Two-electron density-matrix bounds for the diacetylene radical cation (HCCCCH⁺), (9e, 10o)

The model geometry is linear, with these bond lengths in Å: C1–C2, C3–C4 1.24; C2–C3 1.33; C1–H1, C4–H2 1.08. H is the Coulomb Hamiltonian of 9 electrons in the 10 natural orbitals of a ²B₂g CASSCF/def2-SVP solution, with 8 inner orbitals (4 ag, 4 b₁u) kept full. This finite model is defined by its integrals in double precision, and its lower bounds say nothing about the continuum.

Orbitals (D2h labels; main atomic weights):
1 (ag): σ(C2–C3); C2/C3 2p 62%, C2/C3 2s 37%
2 (b₂u): π(C–C); C2/C3 2p 68%, C1/C4 2p 31%
3 (b₃u): π(C–C); C2/C3 2p 72%, C1/C4 2p 28%
4 (b₃g): π(C1–C2, C3–C4); C1/C4 2p 67%, C2/C3 2p 33%
5 (b₂g): π(C1–C2, C3–C4); C1/C4 2p 69%, C2/C3 2p 31%
6 (b₂u): π*(C1–C2, C3–C4); C1/C4 2p 68%, C2/C3 2p 31%
7 (b₃u): π*(C1–C2, C3–C4); C1/C4 2p 71%, C2/C3 2p 27%
8 (b₃g): π*(C–C); C2/C3 2p 67%, C1/C4 2p 33%
9 (b₂g): π*(C–C); C2/C3 2p 69%, C1/C4 2p 30%
10 (b₁u): σ*(C2–C3); C2/C3 2s 66%, C2/C3 2p 32%

The determinant Φ with occupations |2222100000⟩ and unpaired spins up lies at −152.0347 hartree. E is H's lowest doublet eigenvalue, in millihartree (mEh) from there, and −E will be called the correlation energy. How closely does each positivity condition bound E, and what does it forbid?

Energy bounds are rounded outwards (lower ones down, upper ones up). The gaps and percentages that follow come from the printed numbers, and are rounded down where marked ≥.

⟨H⟩ is linear in the one- and two-electron density matrices (the moments), so its minimum under conditions that every state obeys is a lower bound, here certified in interval arithmetic. The minimizing moments are called the optimum. With annihilators a, occupations n = a†a and their total N, ⟨B†B⟩ ≥ 0 for any linear combination B of monomials aa (D), a†a† (Q) or a†a (G). For aaa (T1) or a†aa (T2), the three-electron terms cancel in ⟨B†B + BB†⟩ ≥ 0. With S_z = S = 1/2, the sum rules are ⟨X(N↑ − 5)⟩ = ⟨X(N↓ − 4)⟩ = ⟨XS₊⟩ = 0 for X = 1 or a†a. They fix 10 ↑↑, 20 ↑↓ and 6 ↓↓ electron pairs, and 10, 30 and 15 hole pairs. The 1,120 distinct moments fill blocks of these sizes.
operators | Ag | B₁g | B₂g | B₃g | Au | B₁u | B₂u | B₃u
D, Q, ΔS_z = 0 | 18 | 16 | 8 | 8 | 16 | 18 | 8 | 8
D, Q, ΔS_z = ±1 | 4 | 8 | 4 | 4 | 8 | 9 | 4 | 4
G, ΔS_z = 0 | 36 | 32 | 16 | 16 | 32 | 36 | 16 | 16
G, ΔS_z = ±1 | 18 | 16 | 8 | 8 | 16 | 18 | 8 | 8
T1, ΔS_z = ±1/2 | 45 | 48 | 66 | 66 | 48 | 45 | 66 | 66
T1, ΔS_z = ±3/2 | 12 | 16 | 16 | 16 | 16 | 12 | 16 | 16
T2, ΔS_z = ±1/2 | 145 | 144 | 218 | 218 | 144 | 145 | 218 | 218
T2, ΔS_z = ±3/2 | 45 | 48 | 66 | 66 | 48 | 45 | 66 | 66

H couples Φ by V = 96 mEh to a function with occupations |2220120000⟩ that lies Δ = 568 above it, so those two alone reach about Δ/2 − √(V² + Δ²/4) = −16. Full CI (3,528 ²B₂g functions) gives a state Ψ with the leading weights |2222100000⟩ 0.855, |2220120000⟩ 0.018, |2121110100⟩ 0.016, |2212101000⟩ 0.015, |2221011000⟩ 0.013, |2211210000⟩ 0.0094 and occupations 1.980, 1.943, 1.915, 1.898, 0.990, 0.111, 0.070, 0.048, 0.027, 0.019. Another doublet lies only about 2.9 mEh higher, so an optimum may resemble a mixture of states more than Ψ. Ψ proves E ≤ −170.88 and is numerically exact, so a lower bound's gap to that is its own slack. Among cheaper upper bounds, CISD (99 functions) gives −153.6, CISDT (514 functions) gives −160.1 and CISDTQ (1,502 functions) gives −170.21, with excitations counted by orbital occupations.

In the ladder, Pauli caps each spin orbital at one electron. An eigenvalue is the least value of a condition's mean square over B with coefficients of norm 1, and the last column has those below −10⁻⁵ of the next two conditions, at each optimum.
conditions | E ≥ | gap | gap over −E | seconds | eigenvalues
D | −4383 | 4212.12 | 2465% | 0.9 | Q −3.1, G −15
D+Pauli | −3629 | 3458.12 | 2024% | 1.1 | Q −1.0, G −4.7
DQ | −2366 | 2195.12 | 1285% | 1.1 | G −3.0, T1 −0.50
DG | −229.6 | 58.72 | 34% | 1.6 | Q −0.055, T1 −0.060
DQG | −222.2 | 51.32 | 30% | 1.4 | T1 −0.025, T2 −0.040
DQG+T1 | −199.4 | 28.52 | 17% | 3.2 | T2 −0.018
DQG+T2 | −176.87 | 5.99 | 3.5% | 24 | T1 −0.0039
DQG+T1+T2 | −176.49 | 5.61 | 3.3% | 29 | –

D alone lets orbital 1 [σ(C2–C3)] hold 4.11 electrons, and Pauli closes 18% of the D gap.

The D+Pauli optimum violates Q, for example on orbital 1 [σ(C2–C3)]. For B = a†₁↑a†₁↓, B†B = (1−n₁↑)(1−n₁↓) = 1 − n₁↑ − n₁↓ + n₁↑n₁↓ has the mean 0.004 in Ψ, but −1.000 in that optimum. In all, Q closes 37% of the D+Pauli gap. Imposing this inequality alone gives E ≥ −3428, or 16% of the gain from Q.

The DQ optimum violates G, for example on orbitals 2, 3 [π(C–C)]. For B = a†₂↓a₃↓, B†B = (1−n₂↓)n₃↓ = n₃↓ − n₂↓n₃↓ has the mean 0.025 in Ψ, but −0.487 in that optimum. In all, G closes 98% of the DQ gap. Imposing this inequality alone gains next to nothing. All of G on these 2 orbitals gains next to nothing.

The DG optimum violates Q, for example on orbitals 2, 3 [π(C–C)] and 4, 5 [π(C1–C2, C3–C4)]. Take B₁ = a†₄↓a†₅↓ and B₂ = a†₂↓a†₃↓.
rounded mean of | Ψ | DG
B₁†B₁ = (1−n₄↓)(1−n₅↓) = 1 − n₄↓ − n₅↓ + n₄↓n₅↓ | 0.047 | 0.042
B₂†B₂ = (1−n₂↓)(1−n₃↓) = 1 − n₂↓ − n₃↓ + n₂↓n₃↓ | 0.004 | 0.031
B₁†B₂ = a₅↓a₄↓a†₂↓a†₃↓ = a†₂↓a†₃↓a₅↓a₄↓ | 0.000 | −0.082
In the last column the cross term's size exceeds the Cauchy–Schwarz limit √(0.042×0.031) = 0.036. For B = B₁ + B₂, ⟨B†B⟩ = 0.042 + 0.031 − 2×0.082 = −0.091, against 0.051 in Ψ. In all, Q closes 13% of the DG gap. Imposing this 2×2 block alone gives E ≥ −229.2, or 5.4% of the gain from Q. All of Q on these 4 orbitals gives E ≥ −229.1, or 6.8% of that gain.

The DQG optimum violates T1, for example on orbitals 3 [π(C–C)], 5 [π(C1–C2, C3–C4)] and 7 [π*(C1–C2, C3–C4)]. For B = a₇↓a₅↓a₃↓ (braces are anticommutators), {B†, B} = n₃↓n₅↓n₇↓ + (1−n₃↓)(1−n₅↓)(1−n₇↓) = 1 − n₃↓ − n₅↓ − n₇↓ + n₃↓n₅↓ + n₃↓n₇↓ + n₅↓n₇↓ has the mean 0.009 in Ψ, but −0.015 in that optimum. In all, T1 closes 44% of the DQG gap. Imposing this inequality alone gives E ≥ −221.9, or 1.3% of the gain from T1. All of T1 on these 3 orbitals gives E ≥ −221.6, or 2.6% of that gain.

The DQG optimum violates T2, for example on orbitals 2 [π(C–C)], 4, 5 [π(C1–C2, C3–C4)], 6 [π*(C1–C2, C3–C4)] and 8 [π*(C–C)]. Take B₁ = a†₅↓a₈↑a₂↑ and B₂ = a†₅↓a₆↑a₄↑.
rounded mean of | Ψ | DQG
{B₁†, B₁} = n₂↑(1−n₅↓)n₈↑ + (1−n₂↑)n₅↓(1−n₈↑) = n₅↓ − n₂↑n₅↓ + n₂↑n₈↑ − n₅↓n₈↑ | 0.012 | 0.002
{B₂†, B₂} = n₄↑(1−n₅↓)n₆↑ + (1−n₄↑)n₅↓(1−n₆↑) | 0.019 | 0.001
{B₁†, B₂} = [(1−n₅↓) + n₅↓]a†₂↑a†₈↑a₆↑a₄↑ = a†₂↑a†₈↑a₆↑a₄↑ | 0.013 | 0.012
In the last column the cross term's size exceeds the Cauchy–Schwarz limit √(0.002×0.001) = 0.001. For B = B₁ − B₂, ⟨B†B + BB†⟩ = 0.002 + 0.001 − 2×0.012 = −0.021, against 0.005 in Ψ. In all, T2 closes 88% of the DQG gap. Imposing this 2×2 block alone gives E ≥ −222.0, or 0.4% of the gain from T2. All of T2 on these 5 orbitals gives E ≥ −220.4, or 4.0% of that gain.

The DQG+T1 optimum violates T2, for example on orbitals 1 [σ(C2–C3)], 4 [π(C1–C2, C3–C4)], 8 [π*(C–C)] and 10 [σ*(C2–C3)]. Take B₁ = a†₈↓a₁₀↓a₁↓ and B₂ = a†₄↓a₁₀↓a₁↓.
rounded mean of | Ψ | DQG+T1
{B₁†, B₁} = n₁↓(1−n₈↓)n₁₀↓ + (1−n₁↓)n₈↓(1−n₁₀↓) = n₈↓ − n₁↓n₈↓ + n₁↓n₁₀↓ − n₈↓n₁₀↓ | 0.0016 | 0.0026
{B₂†, B₂} = n₁↓(1−n₄↓)n₁₀↓ + (1−n₁↓)n₄↓(1−n₁₀↓) | 0.0024 | 0.0002
{B₁†, B₂} = −[n₁↓n₁₀↓ − (1−n₁↓)(1−n₁₀↓)]a†₄↓a₈↓ = (1 − n₁↓ − n₁₀↓)a†₄↓a₈↓ | −0.0001 | −0.0022
In the last column the cross term's size exceeds the Cauchy–Schwarz limit √(0.0026×0.0002) = 0.0007. For B = B₁ + B₂, ⟨B†B + BB†⟩ = 0.0026 + 0.0002 − 2×0.0022 = −0.0016, against 0.0038 in Ψ. In all, T2 closes 80% of the DQG+T1 gap. Imposing this 2×2 block alone gains next to nothing. All of T2 on these 4 orbitals gains next to nothing.

The optima's moments, here and above, are uncertified. In this selection, n with no arrow counts both spins, and S is an orbital's spin.
rounded mean of | Ψ | DQG+T1+T2 | DQG+T1 | DQG | DQ
n₁ | 1.980 | 1.979 | 1.972 | 1.965 | 1.381
n₂ | 1.943 | 1.920 | 1.907 | 1.906 | 1.073
n₃ | 1.915 | 1.909 | 1.906 | 1.909 | 1.065
n₄ | 1.898 | 1.619 | 1.488 | 1.447 | 0.945
n₅ | 0.990 | 1.263 | 1.385 | 1.407 | 0.959
n₆ | 0.111 | 0.112 | 0.120 | 0.119 | 0.942
n₇ | 0.070 | 0.093 | 0.112 | 0.114 | 0.911
n₈ | 0.048 | 0.047 | 0.047 | 0.053 | 0.644
n₉ | 0.027 | 0.038 | 0.043 | 0.051 | 0.601
n₁₀ | 0.019 | 0.020 | 0.021 | 0.028 | 0.479
a†₆↑a†₆↓a₄↓a₄↑ | −0.135 | −0.102 | −0.092 | −0.096 | 0.062
a†₇↑a†₇↓a₃↓a₃↑ | −0.080 | −0.077 | −0.084 | −0.077 | −0.139
a†₆↑a†₆↓a₂↓a₂↑ | −0.066 | −0.071 | −0.080 | −0.074 | −0.103
S₄·S₆ | −0.014 | −0.010 | −0.012 | −0.007 | −0.107
S₂·S₆ | −0.013 | −0.013 | −0.012 | −0.015 | 0.126

So −176.49 ≤ E ≤ −170.88. CISD provably holds at least 153.6/222.2 ≥ 69.1% of the correlation energy by DQG, and 153.6/176.49 ≥ 87.0% by DQG+T1+T2.